Two-electron density-matrix bounds for HSOH⁺, (7e, 7o)

The model geometry is planar Cs, with these bond lengths in Å: S–O 1.58; O–H1 0.98; S–H2 1.37. Angles: H1–O–S 113°, H2–S–O 95°. Dihedral: H1–O–S–H2 180°. H is the Coulomb Hamiltonian of 7 electrons in the 7 natural orbitals of a ²A″ CASSCF/cc-pVDZ solution, with 9 inner orbitals (7 a′, 2 a″) kept full. This finite model is defined by its integrals in double precision, and its lower bounds say nothing about the continuum.

Orbitals (Cs labels; main atomic weights):
1 (a′): σ(O–H1); O 2p 51%, H1 1s 19%
2 (a′): mixed; O 2p 37%, S 3p 37%
3 (a′): σ(S–O, S–H2); O 2p 41%, S 3p 37%
4 (a″): π*(S–O); S 3p 84%, O 2p 15%
5 (a′): σ*(S–O); S 3p 44%, O 2p 23%, non-valence 15%
6 (a′): σ*(S–H2); H2 1s 50%, S 3p 33%
7 (a′): σ*(O–H1); H1 1s 57%, O 2p 20%, non-valence 12%

The determinant Φ with occupations |2221000⟩ and unpaired spins up lies at −473.2024 hartree. E is H's lowest doublet eigenvalue, in millihartree (mEh) from there, and −E will be called the correlation energy. How closely does each positivity condition bound E, and what does it forbid?

Energy bounds are rounded outwards (lower ones down, upper ones up). The gaps and percentages that follow come from the printed numbers, and are rounded down where marked ≥.

⟨H⟩ is linear in the one- and two-electron density matrices (the moments), so its minimum under conditions that every state obeys is a lower bound, here certified in interval arithmetic. The minimizing moments are called the optimum. With annihilators a, occupations n = a†a and their total N, ⟨B†B⟩ ≥ 0 for any linear combination B of monomials aa (D), a†a† (Q) or a†a (G). For aaa (T1) or a†aa (T2), the three-electron terms cancel in ⟨B†B + BB†⟩ ≥ 0. With S_z = S = 1/2, the sum rules are ⟨X(N↑ − 4)⟩ = ⟨X(N↓ − 3)⟩ = ⟨XS₊⟩ = 0 for X = 1 or a†a. They fix 6 ↑↑, 12 ↑↓ and 3 ↓↓ electron pairs, and 3, 12 and 6 hole pairs. The 1,107 distinct moments fill blocks of these sizes.
operators | A′ | A″
D, Q, ΔS_z = 0 | 37 | 12
D, Q, ΔS_z = ±1 | 15 | 6
G, ΔS_z = 0 | 74 | 24
G, ΔS_z = ±1 | 37 | 12
T1, ΔS_z = ±1/2 | 96 | 51
T1, ΔS_z = ±3/2 | 20 | 15
T2, ΔS_z = ±1/2 | 330 | 160
T2, ΔS_z = ±3/2 | 96 | 51

H couples Φ by V = 119 mEh to a function with occupations |2111200⟩ that lies Δ = 1845 above it, so those two alone reach about Δ/2 − √(V² + Δ²/4) = −7.6. Full CI (364 ²A″ functions) gives a state Ψ with the leading weights |2221000⟩ 0.963, |2111200⟩ 0.0039, |2201200⟩ 0.0037, |0221002⟩ 0.0034, |2111020⟩ 0.0032, |2021020⟩ 0.0024 and occupations 1.980, 1.975, 1.973, 1.000, 0.027, 0.025, 0.020. Ψ proves E ≤ −70.9940 and is numerically exact, so a lower bound's gap to that is its own slack. Among cheaper upper bounds, CISD (109 functions) gives −69.24, CISDT (255 functions) gives −69.39 and CISDTQ (345 functions) gives −70.9818, with excitations counted by orbital occupations.

In the ladder, Pauli caps each spin orbital at one electron. An eigenvalue is the least value of a condition's mean square over B with coefficients of norm 1, and the last column has those below −10⁻⁵ of the next two conditions, at each optimum.
conditions | E ≥ | gap | gap over −E | seconds | eigenvalues
D | −3778 | 3707.006 | 5222% | 0.8 | Q −2.5, G −8.9
D+Pauli | −2420 | 2349.006 | 3309% | 0.6 | Q −1.0, G −4.3
DQ | −205.5 | 134.506 | 189% | 0.7 | G −0.28, T1 −0.11
DG | −75.75 | 4.756 | 6.7% | 1.2 | Q −0.016, T1 −0.016
DQG | −74.27 | 3.276 | 4.6% | 1.2 | T1 −0.0029, T2 −0.0044
DQG+T1 | −71.758 | 0.764 | 1.1% | 1.9 | T2 −0.0011
DQG+T2 | −71.1092 | 0.1152 | 0.16% | 15 | –
DQG+T1+T2 | −71.1080 | 0.1140 | 0.16% | 16 | –

D alone lets orbital 2 [mixed] hold 2.82 electrons, and Pauli closes 37% of the D gap.

The D+Pauli optimum violates Q, for example on orbitals 2 [mixed], 3 [σ(S–O, S–H2)] and 6 [σ*(S–H2)]. Take B₁ = a†₃↑a†₆↑ and B₂ = a†₂↑a†₃↑.
rounded mean of | Ψ | D+Pauli
B₁†B₁ = (1−n₃↑)(1−n₆↑) = 1 − n₃↑ − n₆↑ + n₃↑n₆↑ | 0.009 | 0.129
B₂†B₂ = (1−n₂↑)(1−n₃↑) = 1 − n₂↑ − n₃↑ + n₂↑n₃↑ | 0.000 | 0.085
B₁†B₂ = (1 − n₃↑)a†₂↑a₆↑ | 0.000 | 0.788
In the last column the cross term's size exceeds the Cauchy–Schwarz limit √(0.129×0.085) = 0.105. For B = B₁ − B₂, ⟨B†B⟩ = 0.129 + 0.085 − 2×0.788 = −1.362, against 0.009 in Ψ. In all, Q closes 94% of the D+Pauli gap. Imposing this 2×2 block alone gives E ≥ −2409, or 0.5% of the gain from Q. All of Q on these 3 orbitals gives E ≥ −2298, or 5.5% of that gain.

The DQ optimum violates G, for example on orbital 5 [σ*(S–O)]. For B = a†₅↑a₅↓, B†B = (1−n₅↑)n₅↓ = n₅↓ − n₅↑n₅↓ has the mean 0.003 in Ψ, but −0.018 in that optimum. In all, G closes 98% of the DQ gap. Imposing this inequality alone gives E ≥ −202.9, or 2.0% of the gain from G.

The DG optimum violates Q, for example on orbitals 2 [mixed], 3 [σ(S–O, S–H2)] and 5 [σ*(S–O)]. Take B₁ = a†₅↑a†₅↓, B₂ = a†₃↑a†₃↓ and B₃ = a†₂↑a†₂↓.
rounded mean of | Ψ | DG
B₁†B₁ = (1−n₅↑)(1−n₅↓) = 1 − n₅↑ − n₅↓ + n₅↑n₅↓ | 0.9830 | 0.9834
B₂†B₂ = (1−n₃↑)(1−n₃↓) = 1 − n₃↑ − n₃↓ + n₃↑n₃↓ | 0.0067 | 0.0047
B₃†B₃ = (1−n₂↑)(1−n₂↓) = 1 − n₂↑ − n₂↓ + n₂↑n₂↓ | 0.0051 | 0.0043
B₁†B₂ = a₅↓a₅↑a†₃↑a†₃↓ = a†₃↑a†₃↓a₅↓a₅↑ | −0.0613 | −0.0694
B₁†B₃ = a₅↓a₅↑a†₂↑a†₂↓ = a†₂↑a†₂↓a₅↓a₅↑ | −0.0433 | −0.0554
B₂†B₃ = a₃↓a₃↑a†₂↑a†₂↓ = a†₂↑a†₂↓a₃↓a₃↑ | 0.0045 | −0.0005
For B = B₁ + 6B₂ + 5B₃, the last column gives ⟨B†B⟩ = 0.9834 + 36×0.0047 + 25×0.0043 − 12×0.0694 − 10×0.0554 − 60×0.0005 = −0.1567, against 0.4531 in Ψ. In all, Q closes 31% of the DG gap. Imposing this 3×3 block alone gives E ≥ −75.72, or 2.0% of the gain from Q. All of Q on these 3 orbitals gives E ≥ −75.65, or 6.8% of that gain.

The DQG optimum violates T1, for example on orbitals 1 [σ(O–H1)], 2 [mixed], 3 [σ(S–O, S–H2)] and 5 [σ*(S–O)]. Take B₁ = a₅↑a₂↑a₁↑ and B₂ = a₅↑a₃↑a₁↑ (braces are anticommutators).
rounded mean of | Ψ | DQG
{B₁†, B₁} = n₁↑n₂↑n₅↑ + (1−n₁↑)(1−n₂↑)(1−n₅↑) = 1 − n₁↑ − n₂↑ − n₅↑ + n₁↑n₂↑ + n₁↑n₅↑ + n₂↑n₅↑ | 0.0071 | 0.0065
{B₂†, B₂} = n₁↑n₃↑n₅↑ + (1−n₁↑)(1−n₃↑)(1−n₅↑) | 0.0051 | 0.0039
{B₁†, B₂} = [n₁↑n₅↑ − (1−n₁↑)(1−n₅↑)]a†₂↑a₃↑ = −(1 − n₁↑ − n₅↑)a†₂↑a₃↑ | 0.0055 | 0.0057
In the last column the cross term's size exceeds the Cauchy–Schwarz limit √(0.0065×0.0039) = 0.0050. For B = B₁ − B₂, ⟨B†B + BB†⟩ = 0.0065 + 0.0039 − 2×0.0057 = −0.0010, against 0.0012 in Ψ. In all, T1 closes 77% of the DQG gap. Imposing this 2×2 block alone gains next to nothing. All of T1 on these 4 orbitals gives E ≥ −74.13, or 5.6% of the gain from T1.

The DQG optimum violates T2, for example on orbitals 3 [σ(S–O, S–H2)] and 4 [π*(S–O)]. For B = a†₃↓a₄↓a₄↑, {B†, B} = (1−n₃↓)n₄↑n₄↓ + n₃↓(1−n₄↑)(1−n₄↓) = n₃↓ − n₃↓n₄↑ − n₃↓n₄↓ + n₄↑n₄↓ has the rounded mean 0.0000 in Ψ, but −0.0005 in that optimum. In all, T2 closes 96% of the DQG gap. Imposing this inequality alone gains next to nothing. All of T2 on these 2 orbitals gains next to nothing.

The DQG+T1 optimum violates T2, for example on orbitals 4 [π*(S–O)] and 6 [σ*(S–H2)]. For B = a†₆↑a₄↓a₄↑, {B†, B} = n₄↑n₄↓(1−n₆↑) + (1−n₄↑)(1−n₄↓)n₆↑ = n₆↑ + n₄↑n₄↓ − n₄↑n₆↑ − n₄↓n₆↑ has the rounded mean 0.000000 in Ψ, but −0.000016 in that optimum. In all, T2 closes 85% of the DQG+T1 gap. Imposing this inequality alone gains next to nothing. All of T2 on these 2 orbitals gains next to nothing.

The optima's moments, here and above, are uncertified. In this selection, n with no arrow counts both spins, and S is an orbital's spin.
rounded mean of | Ψ | DQG+T1+T2 | DQG+T1 | DQG | DQ
n₁ | 1.980 | 1.980 | 1.980 | 1.979 | 1.917
n₂ | 1.975 | 1.975 | 1.974 | 1.972 | 1.924
n₃ | 1.973 | 1.972 | 1.972 | 1.972 | 1.919
n₄ | 1.000 | 1.000 | 1.000 | 1.000 | 1.000
n₅ | 0.027 | 0.027 | 0.028 | 0.029 | 0.086
n₆ | 0.025 | 0.025 | 0.025 | 0.026 | 0.060
n₇ | 0.020 | 0.020 | 0.021 | 0.022 | 0.094
a†₅↑a†₅↓a₃↓a₃↑ | −0.061 | −0.061 | −0.061 | −0.066 | −0.137
a†₇↑a†₇↓a₁↓a₁↑ | −0.059 | −0.059 | −0.059 | −0.063 | −0.118
a†₆↑a†₆↓a₂↓a₂↑ | −0.049 | −0.049 | −0.049 | −0.054 | −0.089
S₂·S₃ | −0.006 | −0.006 | −0.006 | −0.004 | −0.008

So −71.1080 ≤ E ≤ −70.9940. CISD provably holds at least 69.24/74.27 ≥ 93.2% of the correlation energy by DQG, and 69.24/71.1080 ≥ 97.3% by DQG+T1+T2.